Bose–Bose mixture on the square lattice at filling 1/2 + 1/2

Each site of the infinite square lattice holds any number of bosons a and b, with n = n_a + n_b. A site has 4 neighbours.
H = −Σ_⟨ij⟩ K_ij + Σ u_i, with K_ij = a_i†a_j + b_i†b_j + h.c. and u = 15n_a(n_a − 1) + 15n_b(n_b − 1) + (15/2)n_a n_b.
Bound e, the lowest energy per site at mean density ⟨n_a⟩ = 1/2 and ⟨n_b⟩ = 1/2.

Bounds and percentage ranges are rounded outwards (lower ends down, upper ends up). Gaps and other percentages come from the printed numbers.

Anderson's bound writes H as a sum of overlapping cluster Hamiltonians h, each at least its lowest level. Single bonds need no chemical potential here. Each h conserves N = Σ n, so small N can be diagonalized (levels at or near the minimum are rounded down, to certified floors). For the tail of large N, h is bounded by a sum of one-site floors, since ±K_ij ≤ n_i + n_j, and minimizing over the composition gives u ≥ (75/8)n² − 15n.
A bond has h = −K₁₂ + ¼(u₁ + u₂). On |a, b⟩, |ab, 0⟩ (symmetrized) it is [0, −2; −2, 15/8]. For N = 0…3 the lowest levels, with their (N_a, N_b), are 0, −1 (1, 0), −1.2714 (1, 1), 0.354 (2, 1). For whole n the floor is 2.34375n² − 4.75n ≥ 3n − 6.125 on each end, so h ≥ 3N − 12.25, which is at least −0.25 from N = 4 on. So e ≥ 2 × (−1.2714) ≥ −2.543.

For the star of bonds around a site, let h be 0.6u − 1.77n at the centre, plus the mean of 0.4u − 0.68n − 2K over its 4 neighbours. For N = 0…8 the lowest levels, with their (N_a, N_b), are 0, −2.251 (1, 0), −3.114 (1, 1), −3.515 (2, 1), −3.795 (2, 2), −3.8047 (3, 2), −3.572 (3, 3), −3.059 (4, 3), −2.418 (4, 4), and none is below −1.274 from there to N = 11. For whole n the floor is 5.625n² − 12.77n ≥ 3n − 10.145 on the centre and 0.9375n² − 2.17n ≥ 3n − 7.0725 on each of 4 tips, so h ≥ 3N − 38.435, which is at least −2.435 from N = 12 on. The stars add up to H with u replaced by u − 2.45n, so e ≥ 2.45 − 3.8047 ≥ −1.355.

Trial states bound e from above. The best Gutzwiller product of one-site states that was found has probabilities P(0), P(1), … ≈ 0.150, 0.702, 0.146, 0.002, <0.001, … with |⟨a⟩| = 0.52 and |⟨b⟩| = 0.52. From its unrounded amplitudes, on-site energy 1.349 and hopping −2.159 give e ≤ −0.810. Products of clusters of 2 sites, holding 1/4 of the bonds, give −0.853. Those of 3 sites, holding 1/3 of the bonds, give −0.868.

In the table, a cluster's bonds first have equal weights within a class, each with its share of its ends. Then each u, n_a, n_b and bond gets its own weight. The chemical potential is optimized for every entry. Sectors up to the listed N are certified one by one, on symmetric states, which hold the lowest level by Perron–Frobenius. Gaps from the reweighted bounds to −0.868 are relative to T = 2.20, the size of the hopping energy in the cluster product.
clusters | sites | N ≤ | states in the largest sector | e ≥ (equal) | e ≥ (reweighted) | gap | seconds
bonds | 2 | 18 | 50 | −2.543 | −2.543 | 76% | 0.7
pairs of adjacent bonds | 3 | 7 | 78 | −1.779 | −1.750 | 40% | 0.3
4-rings | 4 | 8 | 177 | −1.625 | −1.625 | 34% | 0.3
stars | 5 | 12 | 2524 | −1.369 | −1.355 | 22% | 4

Once averaged over the lattice's symmetries, a state has the same ⟨n⟩, ⟨u⟩ and ⟨K⟩ throughout each class, and reweighting exploits that. The optimum of the equally weighted stars has these uncertified averages:
part | averages | its best share of the class's u or K
α: 1 site of degree 4 | ⟨n⟩ = 1.00, ⟨u⟩ = 1.34 | 0.60
β: 4 sites of degree 1 | ⟨n⟩ = 1.00, ⟨u⟩ = 1.06 | 0.40
4 bonds α–β | ⟨K⟩ = 1.28 | 1.00
After reweighting, ⟨u⟩ = 1.23 on sites and ⟨K⟩ = 1.29 on bonds. Leaving the weights of n or of u unoptimized gives −1.357 or −1.369. With all weights free, also making equivalent sites agree on every P(n) up to n = 4 gives −1.348. At the reweighted optimum (−1.355) the 5-site cluster has N = 5, and P(n) ≈ 0.143, 0.716, 0.140, 0.001, <0.001, … on a site of degree 4, against 0.148, 0.705, 0.145, 0.002, <0.001, … in the cluster product. Thus −1.348 ≤ e ≤ −0.868, and the Gutzwiller bound is too high by 2.6% to 25% of T.

With the hopping scaled by s, using reweighted 4-rings:
s | e ≥ | Gutzwiller e ≤
1/4 | −0.108 | 0.000
1/2 | −0.439 | −0.018
3/4 | −0.967 | −0.324
5/4 | −2.360 | −1.388
3/2 | −3.144 | −2.028
2 | −4.803 | −3.437
As e is concave in s, the true hopping energy at s = 1 is at least (−4.803 + 0.868)/1 = −3.935 and at most (−0.868 + 0.108)/0.75 < −1.013.